Ground state of 19 particles with the Coulomb repulsion 1/r in a 2D Mexican-hat trap

19 identical classical particles move in 2 dimensions, each with the energy U = ρ⁴/4 − ρ² at distance ρ from the centre. Each of the 171 pairs adds v = 1/r, with r the straight-line distance. Enclose the lowest energy E₀ over all configurations.

Bounds, including the cost of any other n, are rounded outwards (lower ones down, upper ones up). Gaps come from the printed bounds, and shares of the gap are rounded so that they add up.

The tangent in r² at r = 2.57 gives v ≥ 0.58365 − 0.029456r² (rounded outwards). As Σ_pairs r² ≤ 19 Σρ², each particle is left with U − 0.559664ρ² ≥ −2.4326, and E₀ ≥ 53.5. A regular 19-gon at ρ = 1.86 has the distances 0.612, 1.208, 1.771, 2.285, 2.737, 3.114, 3.407, 3.606, 3.707. Unrounded, they give v = 1.6332, 0.82790, 0.56480, 0.43766, 0.36538, 0.32110, 0.29354, 0.27730, 0.26974, with U = −0.467392, so E₀ ≤ 85.95.

The best of 600 numerical descents (one mirror line), with its particles grouped by ρ, and with distances and energies from the unrounded positions:
particles | ρ | azimuths φ (°) | nearest r | ΣU | Σv within
5 | 1.18 to 1.19 | 38 112 184 252 324 | 0.82 to 0.87 | −4.5697 | 5.7930
14 | 1.88 to 2 | 0 25 52 76 101 129 153 179 206 231 258 283 308 335 | 0.82 to 0.83 | −2.8419 | 44.3548
Pairs between rows add 40.1300. The total, verified and rounded up, gives E₀ ≤ 82.867.

Let K(x, x′) = Σ_m K_m(ρ, ρ′) cos m(φ − φ′). If each K_m is a positive semidefinite form in a few functions of ρ, then Σ_ij K, with i = j included, is a sum of squares. Subtracting it and sharing the one-body terms among the pairs gives E₀ ≥ 171 min [v − 2K(x, x′) + W(x) + W(x′)] with W = [U − K(x, x)]/18. With functions adapted to the trial configuration above, a semidefinite program picks K at sampled positions, and the minimum is then bounded rigorously on small cells, and far out by the growth of U. Its dual, the relaxed optimum, is a pair distribution that no configuration need have. The table gives its (uncertified) particle count and mean ρ in zones cut midway between the rows above. Gaps are relative to 19a|v′(a)| = 23.1, with a = 0.823 the median nearest distance.
functions for m = 0, 1, … | relaxed optimum | lower bound | gap | seconds
3 2 1 1 | 0.03 at 0.91, 18.97 at 1.82 | 69.8 | 57% | 5.5
4 2 2 2 1 1 1 | 0.96 at 0.71, 18.04 at 1.83 | 78.09 | 21% | 7.3
5 4 3 3 3 2 2 1 1 1 | 3.74 at 1.18, 15.26 at 1.91 | 82.038 | 3.6% | 9.8
7 6 5 5 4 4 3 3 3 2 2 1 1 1 1 | 4.61 at 1.18, 14.39 at 1.93 | 82.783 | 0.36% | 20
9 8 7 7 6 6 6 5 5 4 4 4 3 3 2 2 2 1 1 1 1 | 4.83 at 1.18, 14.17 at 1.94 | 82.835 | 0.14% | 37

A harmonic costs nothing on a thin ring where its own sum vanishes. On the trial's largest row, the unrounded angles give Σ_ij cos m(φ − φ′) = 0.005, 0.0002, 0.0009, 0.02, 0.31, 0.004, 0.0009, 0.02, 0.87, 0.14, 0.01, 0.01, 0.79, 189 for m = 1 to 14. Of the best kernel's gap of 0.032 (with shares from unrounded values), 17% is the trial's Σ_ij K, led by m = 10 (5%) and m = 9 (3%). Passing from sampled positions to whole cells loses 70%, and the rest is pairs above the minimum.

The number n of particles with ρ < 1.5625 is 5 in the trial and 4.83 in the best kernel's relaxed optimum. Once n is fixed, pairs with two, one or no particles there can have separate minima. For n = 5 a new kernel gives 10 × 0.488943 + 70 × 0.485758 + 91 × 0.482954 ≥ 82.841. One more kernel is made for n = 0 to 4 together and one for n = 6 to 19 together (102 s in all), and each n takes the best bound from any kernel, the earlier ones included:
n | E, at least
0 to 2 | 83.167
3 | 83.037
4 | 82.897
5 | 82.841
6 | 82.934
7 | 83.052
8 to 19 | 83.170
Every ground state thus has n = 5, and any other n costs at least 0.03 more. In all, 82.841 ≤ E₀ ≤ 82.867, a gap of 0.11% against the tangent's 127%.